The order of the low levels of LiH₃⁴⁺ (T shape, R = 1.5 bohr)

Two electrons move in the continuum around fixed nuclei: H(1), H(2) and H(3) are each a distance R from Li, with H(1) and H(2) opposite and H(3) at right angles to them, where R = 1.5. In atomic units Ĥ = h₁ + h₂ + 1/r₁₂, with h = −∇²/2 − 3/r_Li − 1/r_H(1) − 1/r_H(2) − 1/r_H(3). Energies omit the nuclear repulsion, 3·3/1.5 + 2·1/2.121 + 1/3 ≈ 7.276. The point group is C2v, with Li at (0, 0, −0.25), H(1) at (0, 1.50, −0.25), H(2) at (0, −1.50, −0.25) and H(3) at (0, 0, 1.25). Levels are numbered 1¹A₁, 2¹A₁, … in each sector. How much of their order can be proved?

Bounds are rounded outwards (lower ones down, upper ones up). Gaps come from the printed numbers.

The states of h below −0.83 are counted by the eigenvalues above 1 of its Birman–Schwinger kernel. Expanding that in 2024 Sturmians, with a bound on the rest, shows that eigenvalue number 31 is at most 0.972, so there are only 30: 13×a₁ + 7×b₂ + 7×b₁ + 3×a₂. Gaussian orbitals |i⟩ approximate those, and 3×b₂ + 7×a₁ + 3×b₁ + a₂ more allow for correlation. Bounds on their residuals prove h ≥ Σ eᵢ|i⟩⟨i| − 0.83(1 − P), where P projects on all 44. These are the main ones used below, with their radius about the centre of charge, their mean inverse distance from each kind of centre (which shows where they sit) and their e:

orbital | √⟨r²⟩ | ⟨1/r_Li⟩ | ⟨1/r_H(1)⟩ | ⟨1/r_H(3)⟩ | e
1a₁ | 0.622 | 2.99 | 0.67 | 0.68 | −6.509
1b₂ | 1.47 | 0.86 | 0.88 | 0.56 | −3.256
2a₁ | 1.39 | 0.93 | 0.56 | 1.25 | −3.246
3a₁ | 1.73 | 0.87 | 0.79 | 0.50 | −2.808
1b₁ | 1.5 | 0.90 | 0.56 | 0.59 | −2.747
4a₁ | 1.9 | 0.67 | 0.62 | 0.63 | −2.115
2b₂ | 2.1 | 0.55 | 0.52 | 0.58 | −1.855
1a₂ | 2.2 | 0.53 | 0.52 | 0.44 | −1.756
5a₁ | 2.2 | 0.58 | 0.46 | 0.59 | −1.749
2b₁ | 2.3 | 0.53 | 0.42 | 0.56 | −1.692
6a₁ | 2.8 | 0.50 | 0.38 | 0.55 | −1.616

Without repulsion a configuration has its bare energy, the sum of its e. A state with an electron outside P is only known to lie above −6.509 − 0.83 = −7.339, a ceiling on every bound from these orbitals. Bazley's projection restores part of the repulsion: by Cauchy–Schwarz, 1/r₁₂ is at least the operator that is (Q r₁₂ Q)⁻¹ on a set Q of configurations and 0 elsewhere, so that replacement lowers every level. Here Q holds all 1936 products, and the true Ĥ in the same space gives upper bounds (32 s). Each gap is relative to the level's distance below the one-electron ion at −6.507.

level | leading configuration (uncertified) | its bare energy | lower | upper | gap
1¹A₁ | (1a₁)² 96% | −6.509 − 6.509 = −13.018 | −11.429 | −11.291 | 2.9%
1³A₁ | 1a₁ 2a₁ 97% | −6.509 − 3.246 = −9.755 | −9.057 | −9.043 | 0.55%
1³B₂ | 1a₁ 1b₂ 98% | −6.509 − 3.256 = −9.765 | −9.043 | −9.028 | 0.60%
1¹B₂ | 1a₁ 1b₂ 96% | −6.509 − 3.256 = −9.765 | −8.962 | −8.932 | 1.2%
2¹A₁ | 1a₁ 2a₁ 94% | −6.509 − 3.246 = −9.755 | −8.940 | −8.896 | 1.8%
2³A₁ | 1a₁ 3a₁ 97% | −6.509 − 2.808 = −9.317 | −8.663 | −8.648 | 0.70%
3¹A₁ | 1a₁ 3a₁ 92% | −6.509 − 2.808 = −9.317 | −8.581 | −8.540 | 2.0%
1³B₁ | 1a₁ 1b₁ 96% | −6.509 − 2.747 = −9.256 | −8.525 | −8.512 | 0.65%
1¹B₁ | 1a₁ 1b₁ 93% | −6.509 − 2.747 = −9.256 | −8.448 | −8.421 | 1.4%
3³A₁ | 1a₁ 4a₁ 95% | −6.509 − 2.115 = −8.624 | −8.040 | −8.025 | 0.99%
4¹A₁ | 1a₁ 4a₁ 91% | −6.509 − 2.115 = −8.624 | −8.015 | −7.993 | 1.5%
2³B₂ | 1a₁ 2b₂ 96% | −6.509 − 1.855 = −8.364 | −7.862 | −7.851 | 0.82%
2¹B₂ | 1a₁ 2b₂ 95% | −6.509 − 1.855 = −8.364 | −7.859 | −7.846 | 0.97%
1³A₂ | 1a₁ 1a₂ 95% | −6.509 − 1.756 = −8.265 | −7.778 | −7.766 | 0.95%
1¹A₂ | 1a₁ 1a₂ 95% | −6.509 − 1.756 = −8.265 | −7.775 | −7.763 | 0.96%
4³A₁ | 1a₁ 5a₁ 93% | −6.509 − 1.749 = −8.258 | −7.754 | −7.739 | 1.2%
5¹A₁ | 1a₁ 5a₁ 80% | −6.509 − 1.749 = −8.258 | −7.746 | −7.731 | 1.2%
2³B₁ | 1a₁ 2b₁ 94% | −6.509 − 1.692 = −8.201 | −7.723 | −7.709 | 1.2%
5³A₁ | 1a₁ 6a₁ 92% | −6.509 − 1.616 = −8.125 | −7.717 | −7.704 | 1.1%
2¹B₁ | 1a₁ 2b₁ 93% | −6.509 − 1.692 = −8.201 | −7.717 | −7.702 | 1.3%

The same calculation puts every other level at −7.699 or above, so exactly 10·1 + 10·3 = 40 states lie lower, counting each level's spin and spatial degeneracy. The proved order is 1¹A₁ < {1³A₁, 1³B₂} < {1¹B₂, 2¹A₁} < 2³A₁ < 3¹A₁ < 1³B₁ < 1¹B₁ < 3³A₁ < 4¹A₁ < {2³B₂, 2¹B₂} < {1³A₂, 1¹A₂} < {4³A₁, 5¹A₁} < {2³B₁, 5³A₁, 2¹B₁}, with overlapping enclosures in braces.

Separate Temple–Lehmann bounds with correlated Gaussians narrow 1¹A₁ to [−11.30176985, −11.30176287], 1³A₁ to [−9.045178, −9.044744] and 1³B₂ to [−9.0298673, −9.0297972]. That sharpens the order to 1¹A₁ < 1³A₁ < 1³B₂ < {1¹B₂, 2¹A₁} < 2³A₁ < 3¹A₁ < 1³B₁ < 1¹B₁ < 3³A₁ < 4¹A₁ < {2³B₂, 2¹B₂} < {1³A₂, 1¹A₂} < {4³A₁, 5¹A₁} < {2³B₁, 5³A₁, 2¹B₁}.

Where one configuration makes up at least half of both a triplet and a singlet of the same symmetry, the best of these enclosures test Hund's rule. The means are those of the pure configuration in each spin:

configuration | levels | ⟨r₁₂⟩ | ⟨1/r₁₂⟩ | singlet − triplet | lower level
1a₁ 2a₁ | 1³A₁, 2¹A₁ | 1.57, 1.47 | 0.739, 0.921 | [0.104744, 0.149178] | triplet
1a₁ 1b₂ | 1³B₂, 1¹B₂ | 1.52, 1.40 | 0.765, 0.907 | [0.0677972, 0.0978673] | triplet
1a₁ 3a₁ | 2³A₁, 3¹A₁ | 1.67, 1.62 | 0.690, 0.838 | [0.067, 0.123] | triplet
1a₁ 1b₁ | 1³B₁, 1¹B₁ | 1.50, 1.39 | 0.788, 0.939 | [0.064, 0.104] | triplet
1a₁ 4a₁ | 3³A₁, 4¹A₁ | 1.87, 1.85 | 0.626, 0.678 | [0.010, 0.047] | triplet
1a₁ 2b₂ | 2³B₂, 2¹B₂ | 2.13, 2.13 | 0.540, 0.552 | [−0.008, 0.016] | undecided
1a₁ 1a₂ | 1³A₂, 1¹A₂ | 2.18, 2.18 | 0.528, 0.537 | [−0.009, 0.015] | undecided
1a₁ 5a₁ | 4³A₁, 5¹A₁ | 2.15, 2.13 | 0.550, 0.581 | [−0.007, 0.023] | undecided
1a₁ 2b₁ | 2³B₁, 2¹B₁ | 2.24, 2.24 | 0.521, 0.536 | [−0.008, 0.021] | undecided